Temple and Schur bounds for Cu₄NiCr as an octahedron

Site 1 is Ni²⁺ (s = 1); sites 2, 3, 4, 5 are Cu²⁺ (s = 1/2); site 6 is Cr³⁺ (s = 3/2). H = Σ J Sᵢ·Sⱼ over 12 bonds (model values, cm⁻¹):
J = 60 on 1–2, 1–3, 1–4, 1–5
J = 20 on 2–3, 2–5, 2–6, 3–4, 3–6, 4–5, 4–6
J = 15 on 5–6
Bound E(S), the lowest energy of total spin S, and find the ground state's spin.

Bounds are rounded outwards (lower ones down, upper ones up), and the squared elements w and the terms of Schur's sum are rounded up. Errors and differences come from the printed numbers.

With S(…) summing spins, H is H₀ = 20 S(2,4)·S(3,5) + 60 S₁·S(2,3,4,5) + 15 S(1…5)·S₆ plus V = −15 S₁·S₆ + 5 S₂·S₆ + 5 S₃·S₆ + 5 S₄·S₆. If S(2,4), S(3,5), S(2,3,4,5) and S(1…5) have spins a, b, c and d, H₀ has Kambe's levels ε = −10 a(a+1) − 10 b(b+1) − 20 c(c+1) + 22.5 d(d+1) + 7.5 S(S+1) − 88.125. Piece by piece,
  5 S₆·S(2,3,4) ≥ −5×(3/2)×(3/2 + 1) = −18.75
  −15 S₁·S₆ ≥ −15×1×(3/2) = −22.5
So V ≥ −18.75 − 22.5 = −41.25.

By Weyl, a sector's nth level is at least its nth ε − 41.25; ρ is this bound for n = 2. Its first Kambe state has ⟨H⟩ = η ≥ E, where each bond of V adds J × projection factors × the dot product of the groups it joins. V's squared elements w to other states follow from 6j symbols, and only nonzero ones are listed. Temple gives E ≥ η − Σw/(ρ − η) if η < ρ. The Schur complement gives E ≥ L if L < ρ and Σ w/(ε − 41.25 − L) ≤ η − L.

S = 1/2, 10 multiplets: (a, b, c, d) = (1, 1, 2, 1) at ε = −197.5, (1, 1, 1, 1) at −117.5, (1, 1, 2, 2) at −107.5, (0, 1, 1, 1) at −97.5, …
  η = −197.5 − 15×(−1/2)×(−5/2) + 5×(3/8)×(−5/2) + 5×(3/8)×(−5/2) + 5×(3/8)×(−5/2) = −230.3125, and ρ = −158.75.
  To (1, 1, 1, 1) at −117.5: w = (5 − 5 + 5)²×125/768 < 4.0691
  To (1, 1, 2, 2) at −107.5: w = (−4×15 − 5 − 5 − 5)²×9/256 < 197.76
  To (1, 0, 1, 1) at −97.5: w = 5²×125/384 < 8.1381
  To (1, 1, 1, 2) at −27.5: w = (5 − 5 + 5)²×1/768 < 0.032553
  To (1, 0, 1, 2) at −7.5: w = 5²×1/384 < 0.065105
  Temple: E ≥ −230.3125 − 210.064858/71.5625 ≥ −233.25.
  Schur: L = −232.81 works, as 4.0691/74.06 + 197.76/84.06 + 8.1381/94.06 + 0.032553/164.06 + 0.065105/184.06 ≤ 0.055 + 2.3527 + 0.0866 + 0.0002 + 0.0004 = 2.4949 ≤ 2.4975.

S = 3/2, 14 multiplets: (a, b, c, d) = (1, 1, 2, 1) at ε = −175, (1, 1, 1, 0) at −140, (0, 1, 1, 0) at −120, (1, 0, 1, 0) at −120, …
  η = −175 − 15×(−1/2)×(−1) + 5×(3/8)×(−1) + 5×(3/8)×(−1) + 5×(3/8)×(−1) = −188.125, and ρ = −181.25.
  To (1, 1, 1, 0) at −140: w = (5 − 5 + 5)²×25/96 < 6.511
  To (1, 0, 1, 0) at −120: w = 5²×25/48 < 13.03
  To (1, 1, 1, 1) at −95: w = (5 − 5 + 5)²×5/192 < 0.6511
  To (1, 1, 2, 2) at −85: w = (−4×15 − 5 − 5 − 5)²×9/80 < 632.9
  To (1, 0, 1, 1) at −75: w = 5²×5/96 < 1.303
  To (1, 1, 1, 2) at −5: w = (5 − 5 + 5)²×1/240 < 0.1042
  To (1, 0, 1, 2) at 15: w = 5²×1/120 < 0.2084
  Temple: E ≥ −188.125 − 654.7077/6.875 ≥ −283.36, worse than Weyl's −216.25.
  Schur: L = −197.76 works, as 6.511/16.51 + 13.03/36.51 + 0.6511/61.51 + 632.9/71.51 + 1.303/81.51 + 0.1042/151.51 + 0.2084/171.51 ≤ 0.395 + 0.357 + 0.011 + 8.851 + 0.016 + 0.001 + 0.002 = 9.633 ≤ 9.635.

Diagonalization certifies −232.01749 ≤ E(1/2) ≤ −232.01748. Errors from that upper end, relative to η − E ≈ −230.3125 + 232.01748 = 1.70498, with Schur and Ritz keeping the lowest Kambe states exactly:
  Weyl: ≥ −238.75 (395%)
  Temple: ≥ −233.25 (72%)
  1 state: ≥ −232.81 (46%), ≤ −230.3125 (100%)
  2 states: ≥ −232.79 (45%), ≤ −230.34 (98.4%)
  3 states: ≥ −232.046 (1.7%), ≤ −231.965 (3.1%)
  5 states: ≥ −232.0188 (0.077%), ≤ −232.0139 (0.21%)
  8 states: ≥ −232.01827 (0.046%), ≤ −232.0152 (0.13%)
Second-order perturbation theory, −230.3125 − 4.0691/80 − 197.76/90 − 8.1381/100 − 0.032553/170 − 0.065105/190 ≈ −232.64, is too low by 37% of η − E.

For other spins Weyl gives E(5/2) ≥ −178.75 from (1, 1, 2, 1), E(7/2) ≥ −36.25 from (1, 1, 2, 2), E(9/2) ≥ 166.25 from (1, 1, 2, 3). So S = 1/2 is lowest, by between −197.76 + 232.01748 = 34.25748 and −188.125 + 232.01749 = 43.89249 cm⁻¹.